CH₃ torsion in 2-methylbenzaldehyde: the A–E splitting

The CH₃ group of 2-methylbenzaldehyde (SMILES Cc1ccccc1C=O), with the dihedral C(also bonded to C and C)–C–C–O near 180°, turns about its C–C bond. In cm⁻¹, on 2π-periodic functions,

H = −5.37 d²/dφ² + V, V = 475(1 − cos 3φ)/2.

V was fitted to MP2/def2-TZVP energies along a relaxed scan, and F = 5.37 comes from the reduced moment of inertia; the rounded numbers define H.

H mixes the waves exp(imφ) only within a class of m modulo 3. Let E_A and E_E be the lowest levels for m ≡ 0 and m ≡ 1, and bound δ = E_E − E_A. All claims are about this model, not about experiment.

Bounds, including derived ones, are rounded outwards (lower ones down, upper ones up). Widths, ratios and the difference of two Ritz values come from the printed numbers.

With c = cos 3φ, V = 237.5 − 237.5c ≥ 0. The positive function exp(bc) has local energy Hψ/ψ = V + 48.33(bc − b²(1 − c²)). At b = 1.44 that is 137.2829 − 167.9048c + 100.2171c², least at c = 0.838, so by Barta's inequality both levels are at least 66.95.

In plane waves the diagonal is 5.37m² + 237.5, and m is coupled to m ± 3 by −118.75. For E_E keep the 5 waves m = −5, −2, 1, 4, 7, whose diagonal entries are 371.75, 258.98, 242.87, 323.42, 500.63. The lowest eigenvector of this block is about (0.234, 0.585, 0.674, 0.371, 0.103), and gives E_E ≤ 74.56.

Since V ≥ 0 and E_E ≤ 74.6, on the omitted waves H − E_E is at least the diagonal matrix 5.37m² − 74.6, which is 269.08 at m = −8 and 462.4 at m = 10, and larger beyond. Eliminating them (a Schur complement) therefore takes at most Σₘ H_am H_mb/(5.37m² − 74.6) from the block, as a matrix in a and b. The corners lose 118.75²/269.08 = 52.407 at m = −5 and 118.75²/462.4 = 30.496 at m = 7. With 70.75 subtracted from its diagonal, the lowered block has the positive pivots 248.6, 131.5, 64.89, 35.35, 0.44. So E_E ≥ 70.75.

Keeping more waves of least |m| in each class gives:

waves | E_A | E_E | δ | width/final δ | time
1 | ≤ 237.5 | ≤ 242.9 | no bound | – | 1 ms
3 | [18, 92] | [−142, 96] | [−234, 78] | 73000 | 7 ms
5 | [71.68, 73.92] | [70.75, 74.56] | [−3.2, 2.9] | 1400 | 20 ms
7 | [72.583, 72.632] | [72.571, 72.671] | [−0.07, 0.09] | 38 | 30 ms
9 | [72.59570, 72.59619] | [72.5998, 72.6011] | [0.0036, 0.0054] | 0.42 | 40 ms
11 | [72.5957857, 72.5957883] | [72.6000461, 72.6000542] | [0.004257, 0.004269] | 0.0028 | 60 ms
13 | [72.595786062, 72.595786071] | [72.600047266, 72.600047294] | [0.004261195, 0.004261232] | 8.7×10⁻⁶ | 90 ms

With 1 wave the omitted floor, 48.33 at |m| = 3, is not above the rounded upper bound 237.5, so E_A has no Schur bound. Barta's bound misses E_A by 5.6, or 1300 times δ, and the Schur bound overtakes it with 5 waves. The two levels' brackets separate with 9 waves. The difference of two Ritz values is no bound: with 7 waves it is 0.039. For 2-methylbenzaldehyde the splitting is 127.74 to 127.75 MHz, 0.000794 of the free rotor's value 5.37 cm⁻¹.

Changing one thing at a time:

change | waves | E_A | δ | lower end/0.004261195
CD₃ (F = 2.72) | 17 | [52.338, 52.339] | [2.289×10⁻⁵, 2.290×10⁻⁵] | 0.00537
CT₃ (F = 1.83) | 21 | [43.169, 43.170] | [4.405×10⁻⁷, 4.406×10⁻⁷] | 0.000103
coefficient 475 lowered to 400 | 13 | [66.339, 66.340] | [0.01043, 0.01044] | 2.45
coefficient 475 raised to 550 | 13 | [78.370, 78.371] | [0.001843, 0.001844] | 0.433

Here H is Mathieu's operator with q = 475/48.33 ≈ 9.82826. The deep-well formula 289.98·√(2/π)·q^(3/4)·exp(−4√q) gives 0.004598, which is 1.08 times the certified 0.004261195.

Gaps and ratios use the printed bounds unless stated. Intermediate decimals and uncertified values are each rounded from full precision. The final splitting is the row with 13 waves.